Boundary terms in a cluster bound for the t–J–V model on the lonsdaleite lattice at n = 1/2

Spin-½ electrons move on an infinite three-dimensional lattice with sites A, B, C and D in each cell, and the operators c are projected so that no site is doubly occupied. Each cell's bonds, with the far end's cell offset in brackets, are of two types:
  α: A–B, C–D
  β: B–C, C–B(1,0,0), C–B(0,1,0), D–A(0,0,1), D–A(1,0,1), D–A(0,1,1)
Each site has four bonds.

  H = Σ_bonds [−t T_ij + V n_i n_j + J(S_i·S_j − (1/4) n_i n_j)],

with T_ij = Σ_σ (c†_iσ c_jσ + h.c.), n_i = n_i↑ + n_i↓ and S_i the spin at i. Here t = 1, V = 2 and J = 2. There are n = 1/2 electrons per site, or 2 per cell, and e is the ground-state energy per site.

Take the cluster B000 C000 D000 A001 B010 A011 B100, with sites numbered 1 to 7 in that order. Sites are named by position, so B100 is site B of cell (1,0,0). Which equalities between the means of equivalent operators raise its lower bound on e most, starting from equal weights?

Bounds are rounded outwards (lower ones down, upper ones up). Gaps and percentages come from the printed numbers.

Averaging a ground state over the lattice's symmetries keeps its energy and gives equivalent terms equal means. All sites are equivalent. So if a cluster operator h has the same total coefficient, for each type of term, as one cell of H − μ Σ n_i, then 4e − 2μ = ⟨h⟩, which is at least the lowest level λ of h over all sectors of particle number and Sᶻ. Each bound has its own best μ, and a cluster's means refer to a mixture of the lowest states of h with the right density. The cluster has the bonds α 23, β 12 25 27 34 36. Equal weights give
  h = −2 T_23 − 1.2(T_12 + T_25 + T_27 + T_34 + T_36) + 4 S_2·S_3 + 3 n_2 n_3 + 2.4(S_1·S_2 + S_2·S_5 + S_2·S_7 + S_3·S_4 + S_3·S_6) + 1.8(n_1 n_2 + n_2 n_5 + n_2 n_7 + n_3 n_4 + n_3 n_6) − μ[(4/7)(n_1 + n_2 + n_3 + n_4 + n_5 + n_6 + n_7)],
and e ≥ −1.0175 at μ ≈ 0.40. The largest sector has 210 states. Some of the means that should agree are (uncertified)
  T_12 0.597, T_27 0.597, T_34 0.627;
  S_1·S_2 −0.082, S_2·S_7 −0.082, S_3·S_4 −0.104;
  n_1 n_2 0.120, n_2 n_7 0.120, n_3 n_4 0.160;
  n_1 0.439, n_2 0.443, n_3 0.406, n_4 0.667, n_7 0.439.

Upper bounds come from trial states. Uncorrelated sites, filled at random, have energy 0.75. A Fermi sea with one fixed spin direction on each site (a net spin of 0.25 per site, densities that differ by up to 0.81 on equivalent sites) gives e ≤ −0.3036. Separate rods holding 3/4 of the bonds, in matrix-product states of bond dimension 120, give e ≤ −0.3705. A gap is the distance from a lower bound to −0.3705, relative to the energy 0.75 + 0.3705 = 1.1205 gained over the uncorrelated sites.

If operators F and G are equivalent in the lattice, a multiple of F − G may be added to h, and the best one forces ⟨F⟩ = ⟨G⟩. Below, operators are averaged over the permutations generated by (1 5)(4 6). We write S_ij = ½ c†_i σ c_j + h.c. (σ being the Pauli matrices). For the five types of operator whose means disagree most, among simple ones on up to three orbitals, imposing just the most violated relation gives
  n_4 n_6 − n_1 n_5, with mean 0.327: e ≥ −1.0042;
  n_4 − n_3, with mean 0.261: e ≥ −0.9964;
  S_1·S_5 − S_4·S_6, with mean 0.245: e ≥ −1.0042;
  n_4 T_15 − n_1 T_46, with mean 0.245: e ≥ −1.0050;
  n_4 T_57 − n_7 T_46, with mean 0.245: e ≥ −1.0089.
Each step below makes such trials and keeps the best, reoptimizing all coefficients. An arrow is a translation, and ~ another symmetry.
step | F | G | their sites | ⟨F⟩, ⟨G⟩ before | both after | lower bound | its rise as a share of the starting gap
1 | n_4 | n_3 | A001 ~ D000 | 0.667, 0.406 | 0.525 | −0.9964 | 3.3%
2 | n_3 | n_2 | D000 ~ C000 | 0.525, 0.399 | 0.510 | −0.9765 | 3.1%
3 | T_15 | T_46 | B000 B010 ~ A001 A011 | 0.658, 0.526 | 0.568 | −0.9728 | 0.6%
4 | T_34 | T_27 | D000 A001 ~ C000 B100 | 0.645, 0.588 | 0.638 | −0.9702 | 0.4%
5 | T_34 | T_12 | D000 A001 ~ B000 C000 | 0.638, 0.571 | 0.611 | −0.9621 | 1.3%
6 | n_2 T_37 | n_3 T_24 | C000 D000 B100 ~ D000 C000 A001 | 0.069, 0.008 | 0.019 | −0.9606 | 0.2%
7 | T_13 | T_24 | B000 D000 ~ C000 A001 | 0.176, 0.121 | 0.137 | −0.9591 | 0.2%
8 | S_1·S_27 | S_4·S_36 | B000 C000 B100 ~ A001 D000 A011 | −0.214, −0.244 | −0.219 | −0.9566 | 0.4%
9 | S_7·S_23 | S_4·S_23 | B100 C000 D000 ~ A001 C000 D000 | −0.047, −0.065 | −0.061 | −0.9556 | 0.2%

At step 2 the largest mismatch, 0.130 between n_3 T_15 and n_2 T_46, would have gained 0.0118, against 0.0199 for the one kept. Steps 3, 6, 7, 8 and 9 bring in operators that h did not contain. Rounded to three decimals, the final certificate, at μ = 1.989, adds to h
  1.573(n_4 − n_3) + 1.183(n_3 − n_2) + 0.052(T_15 − T_46) + 0.562(T_34 − T_27) + 1.447(T_34 − T_12) + 0.368(n_2 T_37 − n_3 T_24) + 0.255(T_13 − T_24) + 0.416(S_1·S_27 − S_4·S_36) + 0.414(S_7·S_23 − S_4·S_23).
With 0, 1, 2, … electrons the lowest levels are about 0.00, −5.57, −7.61, −7.800, −7.800, −7.800, −6.96, −2.19. The proved minimum gives e ≥ [−7.8004 + 1.989 × 2]/4 = −0.9556.

Optimizing the weights of H's terms imposes 10 relations and gives −0.9586. Whole families add to that:
family | more relations | lower bound | share of that gap closed
+ S_k·S_ij | 38 | −0.9478 | 1.8%
+ n_k T_ij | 38 | −0.9482 | 1.8%
+ T_ij | 5 | −0.9516 | 1.2%
+ n_k S_i·S_j | 38 | −0.9542 | 0.7%
+ S_i·S_j | 5 | −0.9566 | 0.3%
+ n_k n_i n_j | 13 | −0.9576 | 0.2%
+ the families on up to two orbitals together | 15 | −0.9514 | 1.2%
The single families' largest mismatches at the optimized weights are S_3·S_24 −0.065 against S_2·S_37 −0.093; n_2 T_37 0.049 against n_3 T_24 0.010; T_37 0.167 against T_24 0.118; n_4 S_1·S_7 −0.054 against n_1 S_4·S_6 −0.062; S_1·S_7 −0.118 against S_4·S_6 −0.131; n_1 n_3 n_5 0.110 against n_2 n_4 n_6 0.098.
The family n_i n_j, with five relations, gains next to nothing alone and has no row.

The gap 0.5809 of the bound −0.9514 splits among the terms of H by the difference of their uncertified means:
term | coefficient per site | mean in the bound | in the best trial state | part of the gap
T_ij on α bonds | −0.5 | 0.3831 | 0.0738 | 0.155
S_i·S_j on α bonds | 1 | −0.0442 | −0.2154 | −0.171
n_i n_j on α bonds | 0.75 | 0.1830 | 0.3299 | 0.110
T_ij on β bonds | −1.5 | 0.6085 | 0.3726 | 0.354
S_i·S_j on β bonds | 3 | −0.1119 | −0.0238 | 0.264
n_i n_j on β bonds | 2.25 | 0.1758 | 0.1176 | −0.131

Result: −0.9478 ≤ e ≤ −0.3705, a gap of 52%. The lower bound comes from adding the family S_k·S_ij, by a separate certificate that is not shown. The best mean-field energy found, −0.3036, is too high by 0.0669 to 0.6442.